Bosons at fillings 1, 3 and 10 of the lowest Landau level, with dipolar repulsion and a contact force

Spinless bosons on the infinite plane are confined to the lowest Landau level, with ν particles per flux quantum. Lengths are in magnetic lengths. Parallel dipoles stand side by side in a frozen Gaussian transverse state with oscillator length 0.4. The net contact term is tuned to zero, and the rest falls as 1/r³. The pair potential is v(r) = 0.5 (4/√π) ∫₀^∞ s² exp(−s²r²) ds/(1 + 0.32s²)^(3/2). A contact force adds the pseudopotential V₀ = 1. We bound ε, the least interaction energy per particle less the uniform mean field, in this projected model.

Bounds are rounded outwards: lower ones and their terms down, and upper ones (the trial states' energies) up. Gaps and percentages come from the printed numbers.

The guiding centres Rⱼ have a structure factor s = ⟨|Σⱼ exp(ik·Rⱼ)|²⟩/N ≥ 0, averaged over angles and without the mean density's peak. Write x = k² and [f] = ∫s f exp(−x/2) dx. A particle has on average aₘ = 2ν − 2(−1)ᵐ + [Lₘ] ≥ 0 partners of relative angular momentum m, with Laguerre's Lₘ(x). The statistics make aₘ = 0 for odd m. With U = 1 + v̂/(4π), ε = ε₀ + [U]/2, where ε₀ = −½∫U exp(−x/2) dx = −1.294, rounded down. Since s ≥ 0, any W ≤ U has [W] ≤ [U]. A certificate is a W whose moment the constraints bound from below. Interval arithmetic proves each inequality for all x > 0.

ν = 1.
W = −0.21L₁ + 0.03L₃ = −0.18 + 0.12x + 0.09x²/2 − 0.03x³/6 ≤ U

x | 0.5 | 1 | 2 | 4 | 7.4 | 10 | 15
U | 1.356 | 1.312 | 1.262 | 1.207 | 1.159 | 1.136 | 1.109
W | −0.109 | −0.020 | 0.200 | 0.700 | 1.146 | 0.520 | −5.130

So [W] = 0.36 + 0.36ν, and ε ≥ −1.294 + 0.360 = −0.934.

ν = 3. Use the same certificate.

So [W] = 0.36 + 0.36ν, and ε ≥ −1.294 + 0.720 = −0.574.

ν = 10. Use the same certificate.

So [W] = 0.36 + 0.36ν, and ε ≥ −1.294 + 1.980 = 0.686.

From above, a condensate with one vortex in each cell of area 2π has ε = νΣU(G²) exp(−G²/2), over nonzero reciprocal vectors. The triangular lattice's first shells, of six each, have G² = 4π/√3 times 1, 3 and 4, where U = 1.160, 1.086 and 1.071. The table sums all shells, unrounded. Laughlin's 1/p state has aₘ = 0 for m < p, so its energy is at most the largest that the constraints then allow.

State | ν = 1 | ν = 3 | ν = 10
triangular vortex lattice | 0.19 | 0.56 | 1.86
square vortex lattice | 0.22 | 0.64 | 2.11
domains of Laughlin's 1/2 and a vortex lattice | 0.29 (lattice at ν = 5/4) | 0.90 (lattice at ν = 13/4) | –

Optimized lower bounds follow, first from the pair constraints up to a given m, and last with one group of them left out.

Constraints | ν = 1 | ν = 3 | ν = 10 | Time
s ≥ 0 alone | −1.30 | −1.30 | −1.30 | –
m ≤ 1 | −1.30 | −1.30 | −1.30 | 0.01 s
m ≤ 3 | −0.93 | −0.57 | 0.70 | 0.02 s
m ≤ 5 | −0.89 | −0.53 | 0.77 | 0.03 s
m ≤ 7 | −0.89 | −0.53 | 0.77 | 0.05 s
m ≤ 11 | −0.88 | −0.52 | 0.78 | 0.05 s
m ≤ 15 | −0.88 | −0.52 | 0.78 | 0.09 s
m ≤ 19 | −0.88 | −0.52 | 0.78 | 0.09 s
m ≤ 19 without the statistics' zeros | −1.30 | −1.30 | −1.30 | –
m ≤ 19 without aₘ ≥ 0 | −0.93 | −0.56 | 0.74 | –

With gaps relative to |ε₀|:
At ν = 1, −0.88 ≤ ε ≤ 0.19 (83%).
At ν = 3, −0.52 ≤ ε ≤ 0.56 (83%).
At ν = 10, 0.78 ≤ ε ≤ 1.86 (83%).

The first amplitudes at the relaxations' optima are uncertified, and 0 means under 0.0005.

m | 0 | 2 | 4 | 6
pseudopotential Vₘ | 1.34 | 0.0229 | 0.00811 | 0.00437
ν = 1: aₘ with pair constraints | 0.72 | 7.38 | 0 | 4.36
in the best trial state | 2.32 | 6.13 | 0 | 8.57
ν = 3: aₘ with pair constraints | 5.35 | 19.71 | 0 | 20.59
in the best trial state | 6.96 | 18.39 | 0 | 25.71
ν = 10: aₘ with pair constraints | 21.58 | 62.65 | 0 | 80.25
in the best trial state | 23.19 | 61.31 | 0 | 85.71